Exactly solvable pieces for the spin-3/2 Heisenberg model on the square-kagome lattice with centred octagons, J = (−1, 1/2, 1/2, 1/3)

Spins 3/2 sit on the infinite square-kagome lattice with centred octagons. Its 2D cell has seven sites (A, B1, B2, C1 to C4), and C2(0,1) is C2 shifted by (0,1) cells. Each cell's 20 bonds form four symmetry classes:
class 1, J₁ = −1: B1–C1, B1–C2, B1–C3, B1–C4, B2–C1, B2–C2(0,1), B2–C3(1,0), B2–C4(1,1) (making a connected net)
class 2, J₂ = 1/2: C1–C2(0,1), C1–C3, C2–C4, C3–C4(0,1) (making squares)
class 3, J₃ = 1/2: A–B1, A–B1(1,0), A–B2, A–B2(0,−1) (spokes, making a connected net)
class 4, J₄ = 1/3: A–C1, A–C2, A–C3(1,0), A–C4(1,0) (spokes, making four-arm stars)
H = Σ J Sᵢ·Sⱼ counts each bond once, with ħ = 1. Bound the ground-state energy per site, e.

Decimal bounds are rounded outwards (lower ones down, upper ones up). Gaps and percentages come from the printed numbers.

Let cₖ be the mean of ⟨S·S⟩ over class k. The classes have 8/7, 4/7, 4/7 and 4/7 bonds per site, so e = −(8/7)c₁ + (2/7)c₂ + (2/7)c₃ + (4/21)c₄. An operator inequality on a small piece, averaged over its symmetry copies, constrains c₁, c₂, c₃ and c₄ in any state. Minimizing e under such constraints gives a lower bound. A piece's sites are numbered as listed, and a sum of spins shares its letter with its quantum number.

Single bonds allow −15/4 ≤ c₁, c₂, c₃, c₄ ≤ 9/4, so e ≥ −38/7, with the optimum c = (9/4, −15/4, −15/4, −15/4).

Stars.
(a) On the three-arm star {C1, A, C3, C2(0,1)}, K = S₂+S₃+S₄ and T = S₁+K give S₁·K = (1/2)T(T+1) − (1/2)K(K+1) − 15/8, with minimum −33/4 at (K, T) = (9/2, 3) (next −27/4 at (7/2, 2), then −21/4 at (5/2, 1)). Its bonds 1–3, 1–4 (class 2) and 1–2 (class 4) give 2c₂ + c₄ ≥ −33/4, which the last optimum's −45/4 violates.
(b) On the four-arm star {A, B1, B2, B1(1,0), B2(0,−1)}, K = S₂+S₃+S₄+S₅ and T = S₁+K give S₁·K = (1/2)T(T+1) − (1/2)K(K+1) − 15/8, with minimum −21/2 at (K, T) = (6, 9/2) (next −9 at (5, 7/2), then −15/2 at (4, 5/2)). Its four bonds of class 3 give 4c₃ ≥ −21/2, which the last optimum's −15 violates.
(c) On the eight-arm star {A, B1, B2, C1, C2, B1(1,0), B2(0,−1), C3(1,0), C4(1,0)}, K = S₂+…+S₉ and T = S₁+K give S₁·K = (1/2)T(T+1) − (1/2)K(K+1) − 15/8, with minimum −39/2 at (K, T) = (12, 21/2) (next −18 at (11, 19/2), then −33/2 at (10, 17/2)). Its bonds 1–2, 1–3, 1–6, 1–7 (class 3) and 1–4, 1–5, 1–8, 1–9 (class 4) give 4c₃ + 4c₄ ≥ −39/2, which the last optimum's −30 violates.
By c₁ ≤ 9/4, (a), (b) and (c), e = (8/7)(−c₁) + (1/7)(2c₂ + c₄) + (5/84)(4c₃) + (1/84)(4c₃ + 4c₄) ≥ −18/7 − 33/28 − 5/8 − 13/56 = −129/28, now at c = (9/4, −3, −21/8, −9/4).

Simplices gain nothing, as c = (9/4, −3, −21/8, −9/4) still satisfies both inequalities kept for these pieces: 2c₁ + c₂ ≥ −21/4, from equal weights on the triangle {B1, C1, C3}; and c₁ + c₃ + c₄ ≥ −21/4, from equal weights on the triangle {A, B2, C1}.

Complete multipartite pieces.
(d) On the square {C1, C4(0,1), C3, C2(0,1)} (opposite corners first), K = S₁+S₂, L = S₃+S₄ and T = K+L give K·L = (1/2)T(T+1) − (1/2)L(L+1) − (1/2)K(K+1), with minimum −12 at (K, L, T) = (3, 3, 0) (next −11 at (3, 3, 1)). Its four bonds of class 2 give 4c₂ ≥ −12, which the last optimum's −12 just meets.
They gain nothing, as c = (9/4, −3, −21/8, −9/4) still satisfies all 4 inequalities kept for these pieces. The others aren't listed here.

Pieces with weighted inner bonds.
(e) On the triangle {B1, C1, C3}, K = S₂+S₃ and T = S₁+K give −2S₁·K + S₂·S₃ = −T(T+1) + (3/2)K(K+1), with minimum −27/4 at (K, T) = (2, 7/2) and (3, 9/2) (next −23/4 at (1, 5/2), then −15/4 at (0, 3/2)). Its bonds 1–2, 1–3 (class 1) and 2–3 (class 2), counted with their weights, give −4c₁ + c₂ ≥ −27/4, which the last optimum's −12 violates.
By (b), (c) and (e), e = (1/42)(4c₃) + (1/21)(4c₃ + 4c₄) + (2/7)(−4c₁ + c₂) ≥ −1/4 − 13/14 − 27/14 = −87/28, now at c = (9/4, 9/4, −21/8, −9/4).

Trial states give upper bounds.
Put B1, B2, C1, C2, C3 and C4 down and A up in every cell. Then 0 of 8, 0 of 4, 4 of 4 and 4 of 4 bonds are antiparallel, so c = (9/4, 9/4, −9/4, −9/4) and e ≤ −3.
On each antiparallel bond, with i up and j down, now apply exp(−2iθ SˣᵢSʸⱼ), and write s = sin θ, u = cos θ. These gates commute, and a partner of spin S shortens a site's mean spin by u^(2S). Summing 2S over a site's partners gives m = 24 (A), 6 (B1, B2) and 3 (C1, C2, C3, C4). With g = uᵐ⁻¹, a gated bond's ⟨S·S⟩ is multiplied by gᵢgⱼ + s(gᵢ + gⱼ), and any other's by u^(2S) for each partner that its ends don't share:
  c₁ = (9/4)u³
  c₂ = (9/4)u⁶
  c₃ = −(9/4)u²⁸ − (9/4)su⁵ − (9/4)su²³
  c₄ = −(9/4)u²⁵ − (9/4)su² − (9/4)su²³
At s = 0.06, c ≈ (2.2379, 2.2258, −2.4025, −2.4148) and e ≤ −3.0680.

Each row keeps the pieces above it, except in the last column. Gaps run from the exact fractions above to the −3.0680 of the gated state, relative to its magnitude.
pieces added | inequalities kept for these pieces (the strongest for each left side) | e ≥ | gap | e ≥ from these and single bonds
single bonds | 8 | −5.4286 | 77% | −5.4286
stars | 24 | −4.6072 | 50% | −4.6072
simplices | 2 | −4.6072 | 50% | −5.4286
complete multipartite pieces | 4 | −4.6072 | 50% | −5.2143
pieces with weighted inner bonds | 328 | −3.1072 | 1.3% | −3.1250
The last column also rests on:
  c₁ + 6c₃ + 2c₄ ≥ −75/4, from weights 2 (1–2, 1–3, 1–4, 1–5) and 1 (4–5) on the 5-site piece {A, B1, B1(1,0), B2, C1}
  4c₁ + 8c₃ + 8c₄ ≥ −30, from weights 2 (1–2, 1–3, 1–4, 1–5, 1–6, 1–7, 1–8, 1–9) and 1 (2–3, 4–5, 6–7, 8–9) on the four-triangle windmill {A, B1, C1, B2, C3(1,0), C2, B2(0,−1), B1(1,0), C4(1,0)}
  for complete multipartite pieces, e = (8/7)(−c₁) + (2/7)c₃ + (4/21)c₄ + (1/14)(4c₂) ≥ −18/7 − 15/14 − 5/7 − 6/7 = −73/14
  for pieces with weighted inner bonds, e = (2/21)(−c₁) + (2/7)(−4c₁ + c₂) + (1/42)(c₁ + 6c₃ + 2c₄) + (1/56)(4c₁ + 8c₃ + 8c₄) ≥ −3/14 − 27/14 − 25/56 − 15/28 = −25/8
Of the inequalities kept in all rows together, 349 aren't printed above, as no bound in the table needs them.

So −3.1072 ≤ e ≤ −3.0680. The gated state leaves slack 0.8900 in (b), 0.2308 in (c) and 0.0242 in (e). Multiplied by 1/42, 1/21 and 2/7, that is 54%, 28% and 18% of the gap of 0.0392. With e ≤ −3.0680, single bonds and the lettered inequalities force c₁ ≥ 0.903; c₂ ≥ −3.000; −2.625 ≤ c₃ ≤ −2.214; −2.661 ≤ c₄ ≤ −2.044.

Varying J₂ alone also uses:
  −4c₁ + 3c₂ ≥ −45/4, from weights 3 (2–3) and −2 (1–2, 1–3) on the triangle {B1, C1, C3}
  −8c₁ + 3c₂ ≥ −57/4, from weights 3 (2–3) and −4 (1–2, 1–3) on the triangle {B1, C1, C3}
  4c₁ + 8c₃ + 8c₄ ≥ −30, as above
The bound is then a broken line:
J₂ | optimal c | e ≥
0 to 13/24 | (9/4, 9/4, −21/8, −9/4) | −15/4 + (9/7)J₂
13/24 to 13/16 | (3/2, −3/4, −21/8, −15/8) | −79/28 − (3/7)J₂
13/16 to 13/8 | (3/4, −11/4, −21/8, −3/2) | −53/28 − (11/7)J₂
13/8 to 2 | (9/16, −3, −21/8, −45/32) | −93/56 − (12/7)J₂